Free energy of the three-colouring problem on the square lattice with second neighbours

The infinite square lattice with second neighbours has a site at each integer (x,y). Sites that differ by (1,0) or (0,1) share a bond of type 1, and those that differ by (1,−1) or (1,1) share a bond of type 2. Each site has one of the colours a, b, c, and δᵢⱼ is 1 for equal colours and 0 otherwise. The Boltzmann weight has a factor (1 − δᵢⱼ) for each bond of type 1 and (2/3)^δᵢⱼ for each bond of type 2. Bound κ = lim Z^(1/N), where Z sums these weights on a rectangle of N sites with free boundaries. The free energy per site is −kT ln κ.

Bounds are rounded outwards (lower ones down, upper ones up). Gaps and percentages come from the printed numbers.

Let λₙ and μₙ be the growth factors of Z per row on an open strip and on a cylinder, with rows of n sites. Building Z column by column instead uses a matrix S that is symmetric, because the weights are mirror symmetric. Rayleigh's principle for S, with half of a strip as trial vector, gives κ^(n−m) ≥ λₙ/λₘ for odd m < n, and tr Sⁿ gives κⁿ ≤ μₙ for even n (Calkin–Wilf).

Each growth factor is the top eigenvalue of a transfer matrix T. Rows equivalent under spatial symmetry or any permutation of the states form one class. Entry (i, j) sums the weights of all rows of class j that can follow one of class i. Rows that are forbidden, or that nothing can follow, are left out.

Strip of 1, on a alone: λ₁ = 2.
Strip of 2, on ab alone: λ₂ = 16/9.
Cylinder of 2, joined both ways round, on ab alone: μ₂ = 88/81.
Strip of 3, on aba, abc: 81T = [88 48; 48 72], so λ₃ = (80 + 8√37)/81 ≈ 1.5884.
Cylinder of 3, on abc alone: μ₃ = 16/27.
Strip of 4, on abab, abac, abca: 729T = [496 480 144; 240 672 144; 144 288 432] maps (53, 49, 36) to (54992, 50832, 37296), so 37296/36 ≤ 729λ₄ ≤ 54992/53. Numerically, λ₄ ≈ 1.4228.
Cylinder of 4, on abab, abac: 6561T = [2848 2304; 1152 3744] has the characteristic factor x² − 6592x + 8008704, so μ₄ ≈ 0.75989.
Strip of 5, on ababa, ababc, abaca, abacb, abcab, abcba: 6561T = [2848 2496 1152 1728 0 1152; 1248 3168 1248 1152 864 864; 1152 2496 2592 1728 0 1152; 864 1152 864 3168 864 864; 0 1728 0 1728 2592 0; 1152 1728 1152 1728 0 2592] maps (8, 7, 8, 6, 4, 7) to (67904, 58560, 65856, 50400, 32832, 59040), so 32832/4 ≤ 6561λ₅ ≤ 67904/8. Numerically, λ₅ ≈ 1.2763.
Cylinder of 6, on ababab, ababac, abacbc, abcabc: 531441T = [97408 179712 62208 0; 29952 224640 62208 0; 20736 124416 134784 0; 0 0 0 93312] has the characteristic factor x³ − 456832x² + 50876301312x − 1643759253061632, so μ₆ ≈ 0.58273.

Each eigenvalue lies between a Rayleigh quotient and the largest ratio (Tv)ᵢ/vᵢ of a positive vector (Collatz–Wielandt), and what follows uses those enclosures unrounded, or the exact values. The table takes the best m, and gives the least gap so far in ln κ over the estimated entropy, Δ ≈ 0.42 per site.
n | m | κ ≥ | κ ≤ | gap/Δ | time
2 | 1 | 0.8888 | 1.0424 | 38% | <0.01 s
3 | 1 | 0.8911 | – | 37% | <0.01 s
4 | 3 | 0.8957 | 0.9337 | 9.9% | <0.01 s
5 | 3 | 0.8963 | – | 9.7% | <0.01 s
6 | 5 | 0.8978 | 0.9140 | 4.3% | 0.01 s
7 | 5 | 0.8980 | – | 4.2% | <0.01 s
8 | 7 | 0.8986 | 0.9077 | 2.4% | 0.07 s
9 | 7 | 0.8988 | – | 2.3% | 0.06 s
10 | 9 | 0.8991 | 0.9049 | 1.5% | 0.9 s
11 | 9 | 0.8991 | – | 1.5% | 0.9 s
12 | 11 | 0.8993 | 0.9034 | 1.1% | 11 s

Parity matters here: μ₃^(1/3) = 0.840 is below κ.

Altogether −0.1062 ≤ ln κ ≤ −0.1015. Averaging each interaction independently, like Pauling, gives κ ≈ 3 × (2/3)² × 64/81 = 1.0535, whose logarithm lies 37% of Δ above the upper bound.